C–H stretches of methanesulfenyl chloride with 2 quanta

In methanesulfenyl chloride (SMILES CSCl), take 3 C–H bonds that share their C atom, and no other motion. With Δrᵢ a bond's extension and Morse parameters a = (1.95, 1.95, 1.93) Å⁻¹, let xᵢ = aᵢΔrᵢ ∈ ℝ, pᵢ = −i∂/∂xᵢ and yᵢ = 1 − exp(−xᵢ). Masses, angles and B3LYP/def2-SVP force constants, rounded, give in cm⁻¹

H = 68.9(p₁² + p₂²) + 67.5p₃² − 3.76p₁p₂ − 3.49(p₁p₃ + p₂p₃) + 35500(y₁² + y₂²) + 35700y₃² + 260y₁y₂ + 140(y₁y₃ + y₂y₃).

With eigenvalues E₀ ≤ E₁ ≤ … counted by multiplicity, enclose the cluster E₄ to E₉, in which the bonds share 2 quanta. All claims are about this model, not about experiment.

Bounds, including derived ones and the highest Ritz value, are rounded outwards (lower ones down, upper ones up), and the fraction paid for each cross term is rounded up. Percentages come from the printed numbers.

Uncoupled, the Morse levels are 3127.907(v + ½) − 68.9(v + ½)² for bonds 1, 2 and 3104.674(v + ½) − 67.5(v + ½)² for bond 3. In products of those states the cluster's diagonal energies are 10472.4 for |200⟩, |020⟩; 10610.7 for |110⟩; 10589.9 for |101⟩, |011⟩; 10434.1 for |002⟩. Moving one quantum gives elements such as ⟨200|H|110⟩ = −47.1, ⟨200|H|101⟩ = −46.9, ⟨110|H|101⟩ = −34.4 and ⟨101|H|011⟩ = −34.5; for harmonic bonds 1 and 2 with a single quantum it would be −1.88·22.70 + 130/22.70 = −36.9, where 22.70 is √(35500/68.9). The eigenvalues of this block are the usual local-mode estimate, and are not bounds.

To count levels, pay for each cross term out of its two squares (2|ab| ≤ a² + b²). That leaves (0.946, 0.946, 0.948) of the pᵢ² terms and (0.994, 0.994, 0.996) of the yᵢ² terms, so H is at least a sum of Morse oscillators with levels 3033.141(v + ½) − 65.1794(v + ½)² for bonds 1, 2 and 3016.823(v + ½) − 63.99(v + ½)² for bond 3. It gives E₄ ≥ 10142.6, which is 241 too low. But it has just 10 states with at most 2 quanta, and the lowest of the others, |003⟩, proves E₁₀ ≥ 12775.5.

That is 2124 above the highest Ritz value in those 10 products, 10651.01, so Temple's inequality, with that Ritz vector's variance, gives E₉ ≥ 10646.18. For the other levels it would divide by spacings inside the cluster. Lehmann's method needs only the outer gap: if (H − λ)(H − 12775.5) is negative on a j-dimensional space, then E_(10−j) > λ. The table gives the distance between Lehmann's and Ritz's bounds before rounding, for three levels and for the widest in the cluster, which is also given relative to the cluster's spread of 266.

quanta in the basis | functions | E₀ | E₄ | E₉ | widest | widest/spread | time
≤ 2 | 10 | 0.063 | 8.4 | 4.8 | 8.4 | 3.2% | 40 ms
≤ 4 | 35 | 0.00054 | 1.2 | 0.61 | 1.2 | 0.45% | 60 ms
≤ 6 | 84 | 9.7×10⁻⁶ | 0.014 | 0.010 | 0.014 | 0.0053% | 100 ms
≤ 8 | 165 | 5.6×10⁻⁷ | 0.00039 | 0.00027 | 0.00042 | 0.00016% | 300 ms

The best enclosures are 4628.22815 ≤ E₀ ≤ 4628.22816 and the following. The last column is the Ritz state's weight on products with all quanta in one bond, uncertified.

level | enclosure | block's eigenvalue | which is | weight
E₄ | [10383.6894, 10383.6899] | 10386.84 | too high | 0.71
E₅ | [10439.3015, 10439.3020] | 10441.78 | too high | 0.91
E₆ | [10457.9592, 10457.9597] | 10460.45 | too high | 0.92
E₇ | [10589.5933, 10589.5937] | 10591.38 | too high | 0.32
E₈ | [10636.1726, 10636.1729] | 10637.82 | too high | 0.08
E₉ | [10649.2499, 10649.2503] | 10650.97 | too high | 0.06

The same calculation encloses the lower clusters. The lowest 3 levels of a cluster span [112.15, 112.16] with 1 quantum and [74.269, 74.271] with 2. So for these C–H bonds the span provably shrinks from 1 to 2 quanta.

Gaps and ratios use the printed bounds unless stated. Intermediate decimals and uncertified values are each rounded from full precision.